A moment hierarchy for Cr₁₁Fe as a ring of 12

Sites 1…11 are Cr³⁺ (s = 3/2); site 12 is Fe²⁺ (s = 2). H = Σ J Sᵢ·Sⱼ over 12 bonds (model values, cm⁻¹):
J = 12 on 1–2, 2–3, 3–4, 4–5, 5–6, 6–7, 7–8, 8–9, 9–10, 10–11
J = 6 on 1–12, 11–12
It has 2.1×10⁷ states and 2 site symmetries. Enclose its ground-state energy E₀.

Bounds are rounded outwards (lower ones down, upper ones up). Gaps and percentages come from the printed bounds.

Luttinger–Tisza. As a matrix, J + diag(μ) ⪰ 0 for μ = 19.6 on {1,11}, 24 on {2…10} and 9.5 on {12}. Then H + ½Σ μSᵢ² is a sum of squares, and E₀ ≥ −½Σ μ s(s+1) = −½(2×19.6×3.75 + 9×24×3.75 + 9.5×6) ≥ −507.00. With s² instead, unentangled states have ⟨H⟩ ≥ −306.10.

Or split H into solvable pieces and their symmetry images, and add up the minima. S(A) sums the spins on the sites A:
  6 S₁·S(2,12) ≥ −6×(3/2)×(7/2 + 1) = −40.5; likewise S₁₁·S(10,12)
  6 S₂·S(1,3) ≥ −6×(3/2)×(3 + 1) = −36; likewise S₁₀·S(9,11)
  6 S₃·S(2,4) ≥ −6×(3/2)×(3 + 1) = −36; likewise S₉·S(8,10)
  6 S₄·S(3,5) ≥ −6×(3/2)×(3 + 1) = −36; likewise S₈·S(7,9)
  6 S₅·S(4,6) ≥ −6×(3/2)×(3 + 1) = −36; likewise S₇·S(6,8)
  6 S₆·S(5,7) ≥ −6×(3/2)×(3 + 1) = −36
Pairs in several pieces get their full J: 2×6 = 12 on 1–2, 2–3, 3–4, 4–5, 5–6 (and pairs equivalent by symmetry). So E₀ ≥ −2×40.5 − 2×36 − 2×36 − 2×36 − 2×36 − 36 = −405. Luttinger–Tisza's optimum would make 6 S₁·S(2,12) ≈ −51, below its minimum.

Matrix-product states of spin 1/2 keeping 10, 30 and 100 multiplets (2 s) certify E₀ ≤ −384.11, −384.37 and −384.37. From below, minimize ⟨H⟩ over moments that obey ⟨O†O⟩ ≥ 0 for O in a growing span of operators, and two commutator conditions that any ground state meets. Quadratics are Sᵢ·Sⱼ, Sᵢ×Sⱼ and the symmetric traceless tensors SᵢᵃSⱼᵇ (also with i = j). Gaps are relative to the best trial energy, −384.37:
  the identity and the 12 spins, which is Luttinger–Tisza with the best μ (36 moments, <0.1 s): E₀ ≥ −506.93, gap 32%
  + quadratics on the 12 bonds (226 moments, 0.1 s): E₀ ≥ −391.76, gap 1.9%
  + quadratics on 24 pairs within distance 2 (513 moments, 0.4 s): E₀ ≥ −390.01, gap 1.5%
  + quadratics on all 66 pairs (1167 moments, 4 s): E₀ ≥ −387.42, gap 0.79%
  + ⟨[H, Sᵢ·Sⱼ×Sₖ]⟩ = 0 (1167 moments, 4 s): E₀ ≥ −387.18, gap 0.73%
  + ⟨[O†, [H, O]]⟩ ≥ 0 (1167 moments, 14 s): E₀ ≥ −386.59, gap 0.58%
  + Sᵢ(Sⱼ·Sₖ) and Sᵢ·Sⱼ×Sₖ on connected sites (2029 moments, 18 s): E₀ ≥ −385.06, gap 0.18%
So −32.089 ≤ E₀/12 ≤ −32.030. Entanglement gains at least −306.1 + 384.37 = 78.27 cm⁻¹, and the enclosure's width, 0.69, is 0.88% of that.

The quadratics gain 119.51 in reaching −387.42. That bound falls to −393.76 (5% of the gain lost) without Sᵢ·Sⱼ, falls to −449.49 (52% of the gain lost) without Sᵢ×Sⱼ and falls to −387.52 (under 1% of the gain lost) without the tensors.

Uncertified mean ⟨Sᵢ·Sⱼ⟩ in the last relaxation (trial state in brackets), for 20 of the 66 pairs:
  distance 1: −2.90 (−2.90) on 2 pairs like 1–2, −3.56 (−3.56) on 2 pairs like 1–12, −2.83 (−2.82) on 2 pairs like 2–3, −2.84 (−2.84) on 2 pairs like 3–4, −2.84 (−2.84) on 2 pairs like 4–5, −2.84 (−2.84) on 2 pairs like 5–6
  distance 2: 1.96 (1.97) on 2 pairs like 1–3
  distance 3: −1.72 (−1.74) on 2 pairs like 1–4
  distance 4: 1.51 (1.54) on 2 pairs like 1–5
  distance 5: −1.42 (−1.46) on 2 pairs like 1–6
The pieces' gap of 5.4% arises as the trial state's unrounded correlations give 6 S₁·S(2,12) ≈ −38.8 against −40.5, 6 S₂·S(1,3) ≈ −34.4 against −36, 6 S₃·S(2,4) ≈ −34.0 against −36, 6 S₄·S(3,5) ≈ −34.0 against −36, 6 S₅·S(4,6) ≈ −34.0 against −36 and 6 S₆·S(5,7) ≈ −34.0 against −36.

With ⟨H⟩ at most the trial energy, quadratics and commutators certify that in any ground state ⟨Sᵢ·Sⱼ⟩, averaged over the 2 pairs like 1–12, is in [−3.73, −3.28], below the unentangled limit −3. Likewise S(S+1) ≤ 2.2, so the total spin is 1/2. As no loop is frustrated, Lieb–Mattis agrees.